An acceptor in a spherical valence band under uniaxial strain

The Luttinger parameters are γ₁ = 1 and γ₂ = γ₃ = 0.3. With spin-3/2 matrices J, in effective atomic units, H = 0.875p² − 0.3(p·J)² + 0.05J_z² − 1/r. Enclose E, the lowest level with F_z = L_z + J_z = 3/2 and even parity, in the 3D continuum.

Bounds are rounded outwards (lower ones down, upper ones up). Gaps and percentages come from the printed numbers.

The bands' inverse masses are 0.4 and 1.6. At p = 0 the states J_z = 3/2, 1/2, −1/2, −3/2 have energies 0.1125, 0.0125, 0.0125 and 0.1125, so the lowest edge is E₀ = 0.0125. The kinetic energy is ½p·Gp for a 12×12 matrix G, whose symmetric choice has eigenvalues −0.2 (×4), 1.3 (×6) and 2.5 (×2). The momenta commute, so 0.6iε_abc J_c can be added to G_ab for free, which makes them 0.4 (×10) and 4 (×2).

The kinetic energy is at least 0.2p², and the sector's lowest Coulomb level has n = 1, so E ≥ −1/(2·0.4·1²) + 0.0125 ≥ −1.2375. From above, the trial function e^(−λr) with nℓ, m, spin = 1s, 0, 3/2 has ⟨H⟩ = 0.5λ² − λ + 0.1125, and λ = 1 gives E ≤ −0.3875.

To prove E ≥ ε, show that H − ε has no negative eigenvalue. For a share t of the kinetic energy, write H − ε = [t(p² + λ²)/2 − 1/r] + W. The bracket is diagonal in the Sturmians, which are Coulomb functions with the common exponent λ and ⟨1/r⟩ = 1. Its entries are tλn − 1, with n = radial nodes + ℓ + 1, so only the first few are negative. W is a sum of squares ‖Xψ‖². Projecting each Xψ on a few Sturmians can only lower it, and leaves a finite matrix (Bazley–Fox).

Take t = 0.39, λ = 2.05 and ε = −0.807, so that W = ½p·(G − 0.39)p + diag(0.1000125, 0.0000125, 0.0000125, 0.1000125). Drop the last term, which is positive. Let c₁ to c₁₀ be ψ's coefficients on (nℓ, m, spin) = (1s, 0, 3/2), (2s, 0, 3/2), (3s, 0, 3/2), (3d, 2, −1/2), (3d, 1, 1/2), (3d, 0, 3/2), (4s, 0, 3/2), (4d, 2, −1/2), (4d, 1, 1/2), (4d, 0, 3/2). The bracket is nonnegative on all others, and on these it gives
  −0.2005c₁² + 0.599c₂² + 1.3985c₃² + 1.3985c₄² + 1.3985c₅² + 1.3985c₆² + 2.198c₇² + 2.198c₈² + 2.198c₉² + 2.198c₁₀².
Projected on n ≤ 3, the term in p·(G − t)p adds
  0.5627(c₁ + (√2/3)c₂ − (√3/3)c₃ + (40√3/61)c₄ − (40√3/61)c₅ + (20√6/61)c₆ − (1/3)c₇ + (20√2/61)c₈ − (20√2/61)c₉ + (20/61)c₁₀)²
  + 0.6253(c₂ − (√2/2)c₇ + (60/61)c₈ − (60/61)c₉ + (30√2/61)c₁₀)²
  + 0.02440(c₄ − (60/121)c₅ + (30√2/121)c₆ + (√6/6)c₈ − (10√6/121)c₉ + (10√3/121)c₁₀)²
  + 0.01840(c₅ − 0.2344c₆ + (√6/6)c₉ − 0.09569c₁₀)²
  + 0.01434(c₆ + (√6/6)c₁₀)²
  + 0.02033(c₈ − (60/121)c₉ + (30√2/121)c₁₀)²
  + 0.01533(c₉ − 0.2344c₁₀)²
  + 0.01195(c₁₀)².
The sum has the diagonal 0.362, 1.35, 1.59, 2.15, 2.15, 1.78, 2.57, 2.95, 2.95, 2.58. Eliminating c₁₀ down to c₁ gives the pivots 2.58, 2.84, 2.70, 2.41, 1.75, 1.96, 1.80, 1.48, 0.959, 0.023. With no negative pivots, E ≥ −0.807.

Now every square is projected on n ≤ N + 1 and ℓ ≤ max ℓ + 1. The upper bound is Rayleigh–Ritz's on n ≤ N, with its own λ, and both are checked in interval arithmetic.
N | max ℓ | functions | λ | t | lower | upper | gap/binding | seconds, given λ
1 | 0 | 1 | 1.9 | 0.398 | −0.709 | −0.38 | 0.49 | 0.05
2 | 1 | 2 | 1.8 | 0.398 | −0.691 | −0.38 | 0.47 | 0.06
3 | 2 | 6 | 1.8 | 0.398 | −0.668 | −0.637 | 0.047 | 0.06
5 | 4 | 18 | 1.8 | 0.398 | −0.6582 | −0.6499 | 0.012 | 0.06
7 | 5 | 34 | 1.8 | 0.39 | −0.6555 | −0.65182 | 0.0055 | 0.08
10 | 6 | 74 | 1.8 | 0.39 | −0.6539 | −0.65244 | 0.0022 | 0.09
14 | 7 | 122 | 1.8 | 0.39 | −0.65318 | −0.652629 | 8.3e-4 | 0.1
20 | 8 | 242 | 1.8 | 0.39 | −0.65287 | −0.652670 | 3.0e-4 | 0.2
28 | 10 | 442 | 1.8 | 0.39 | −0.652754 | −0.652677 | 1.2e-4 | 0.6
36 | 12 | 698 | 1.8 | 0.39 | −0.652716 | −0.652678 | 5.7e-5 | 1
The binding energy obeys 0.665178 ≤ E₀ − E ≤ 0.665216, and relative gaps use its lower end. The earlier lower bounds fall short of the best upper one by 88% (heaviest mass) and 23% (the worked projection).

Keeping only the lowest angular momenta, at N = 20 and the same λ, with t searched afresh:
max ℓ | its weight in ψ at N = 36 (uncertified) | lower | upper
0 | 0.8238 | −0.663 | −0.38
2 | 0.1761 | −0.65288 | −0.652628
4 | 2.4e-5 | −0.65287 | −0.652669
6 | 2.9e-9 | −0.65287 | −0.652670

The best Ritz function's moments (uncertified), with the first trial's in brackets, are ⟨1/r⟩ ≈ 1.50 (1.00), ⟨r⟩ ≈ 1.06 (1.50), ⟨p²⟩ ≈ 3.12 (1.00), ⟨J_z⟩ ≈ 1.28 (1.50) and ⟨J_z²⟩ ≈ 1.96 (2.25).

Varying the coefficient of J_z²:
coefficient of J_z² | E₀ | binding at least | at most
0 | 0 | 0.75145 | 0.75153
0.025 | 0.00625 | 0.70809 | 0.70817
0.05 | 0.0125 | 0.66517 | 0.66522
0.1 | 0.025 | 0.58086 | 0.58096
0.2 | 0.05 | 0.41999 | 0.42015

The sector's lowest level of H + gJ_z² is concave in g, and its slope is the mean ⟨J_z²⟩. So the chords between lower bounds at ±g and E ≤ −0.652678 enclose that mean.
g | lower at g | lower at −g | mean ≥ | ≤
0.01 | −0.633184 | −0.672327 | 1.949 | 1.965
0.002 | −0.648803 | −0.656632 | 1.937 | 1.977
0.0002 | −0.652325 | −0.653108 | 1.76 | 2.15